Testing the textbook uncertainty estimate for a quartic potential on the line

(a) A particle on the line has H = −d²/dx² + V with V = x⁴/2 + |x|³/2 + |x|/2 (ħ²/2m = 1). E₀ is its lowest energy among odd states. The kinetic energy here is at least (9/4)/⟨x²⟩. Let C be the minimum over s > 0 of F = 9/(4s²) + V(s). Prove or refute the claim E₀ ≥ C.
(b) As in (a), with V = 2x⁴ + |x|³/2 + |x|/2.

Bounds, including those on C, are rounded outwards (lower ones down, upper ones up). Gaps and percentages come from the rounded numbers as printed.

(a) Writing ψ = xf(|x|) makes f a radial function in 3 dimensions, with ∇²f = f″ + 2f′/x and weight x². Below, x stands for |x|.

Jensen's inequality would settle it if V were convex in x², but x/2 is concave in it. Here F = s⁴/2 + s³/2 + s/2 + 9/(4s²), and
  s²(F − 93/25) = s⁶/2 + s⁵/2 + s³/2 − 93s²/25 + 9/4 = s(s − 1)²(s³/2 + 3s²/2 + 5s/2 + 4) + (16/9)(s − 9/8)² + s²/450 ≥ 0
while F(1) = 1/2 + 1/2 + 1/2 + 9/4 = 15/4 = 3.75. So C is at most that, and at least 93/25 = 3.72.

For real W(x), integrating ‖f′ + Wf‖² by parts gives H = A†A + U, with A = d/dx + W and U = V + div W − W², where div W = W′ + 2W/x (it is enough to treat f that vanish near x = 0). As A†A ≥ 0, E₀ ≥ inf U, and a number lies under U if the difference can be written with no negative term. With W = bx² + ax, U = (1/2 − b²)x⁴ + (1/2 − 2ab)x³ − a²x² + (4b + 1/2)x + 3a, and inf U is largest near a = 1.31 and b = 0.204. For W = x²/6 + 4x/3,
  div W = 2x/3 + 4 and W² = x⁴/36 + 4x³/9 + 16x²/9
  U = 17x⁴/36 + x³/18 − 16x²/9 + 7x/6 + 4
  U − 58/15 = 17x⁴/36 + x³/18 − 16x²/9 + 7x/6 + 2/15 = x(x − 11/10)²(17x/36 + 197/180) + (211/3600)(x − 3/2)² + 41x/2250 + 7/4800 ≥ 0
so E₀ ≥ 58/15 > 3.866. That exceeds C, so the claim is true here.

Upper bound. The mean energy of any trial state is at least E₀. The state f = e^(−a²x²/2) has ⟨xⁿ⁺²⟩/⟨xⁿ⟩ = (n + 3)/(2a²) and ⟨x⟩ = 2/(√π·a), and kinetic energy 3a²/2. So ⟨H⟩ = 3a²/2 + 15/(8a⁴) + 2/(√π·a³) + 1/(√π·a), which has a minimum near a = 1.28, and a = 5/4 gives E₀ ≤ 75/32 + 96/125 + 128/(125√π) + 4/(5√π) < 4.141.

So 3.866 ≤ E₀ ≤ 4.141, a gap of 6.7% of the height above the bottom of the well. Numerically (uncertified) E₀ ≈ 4.1112. On the same scale the lower bound misses it by 6.0%, and the upper by 0.72%. C ≈ 3.7444 lies below the numerical E₀ by 8.9% of that scale.

(b) Jensen's inequality would settle it if V were convex in x², but x/2 is concave in it. Here F = 2s⁴ + s³/2 + s/2 + 9/(4s²), and
  s²(F − 97/20) = 2s⁶ + s⁵/2 + s³/2 − 97s²/20 + 9/4 = s(s − 7/8)²(2s³ + 4s² + 175s/32 + 897/128) + (33041/10240)(s − 5/6)² + 305s/24576 + 683/73728 ≥ 0
while F(5/6) = 625/648 + 125/432 + 5/12 + 81/25 < 4.92. So C is at most that, and at least 97/20 = 4.85.

With W = bx² + ax, U = (2 − b²)x⁴ + (1/2 − 2ab)x³ − a²x² + (4b + 1/2)x + 3a, and inf U is largest near a = 1.74 and b = 0.440. For W = x²/2 + 7x/4,
  div W = 2x + 21/4 and W² = x⁴/4 + 7x³/4 + 49x²/16
  U = 7x⁴/4 − 5x³/4 − 49x²/16 + 5x/2 + 21/4
  U − 807/160 = 7x⁴/4 − 5x³/4 − 49x²/16 + 5x/2 + 33/160 = (x − 11/10)²(7x²/4 + 13x/5 + 13/275) + (271/550)(x − 11/20)² ≥ 0
so E₀ ≥ 807/160 > 5.04. That exceeds C, so the claim is true here.

Upper bound. The state f = e^(−a²x²/2) has ⟨xⁿ⁺²⟩/⟨xⁿ⟩ = (n + 3)/(2a²) and ⟨x⟩ = 2/(√π·a), and kinetic energy 3a²/2. So ⟨H⟩ = 3a²/2 + 15/(2a⁴) + 2/(√π·a³) + 1/(√π·a), which has a minimum near a = 1.52, and a = 3/2 gives E₀ ≤ 27/8 + 40/27 + 16/(27√π) + 2/(3√π) < 5.57.

So 5.04 ≤ E₀ ≤ 5.57, a gap of 9.6% of the height above the bottom of the well. Numerically (uncertified) E₀ ≈ 5.515. On the same scale the lower bound misses it by 8.6%, and the upper by 1.0%. C ≈ 4.883 lies below the numerical E₀ by 11% of that scale.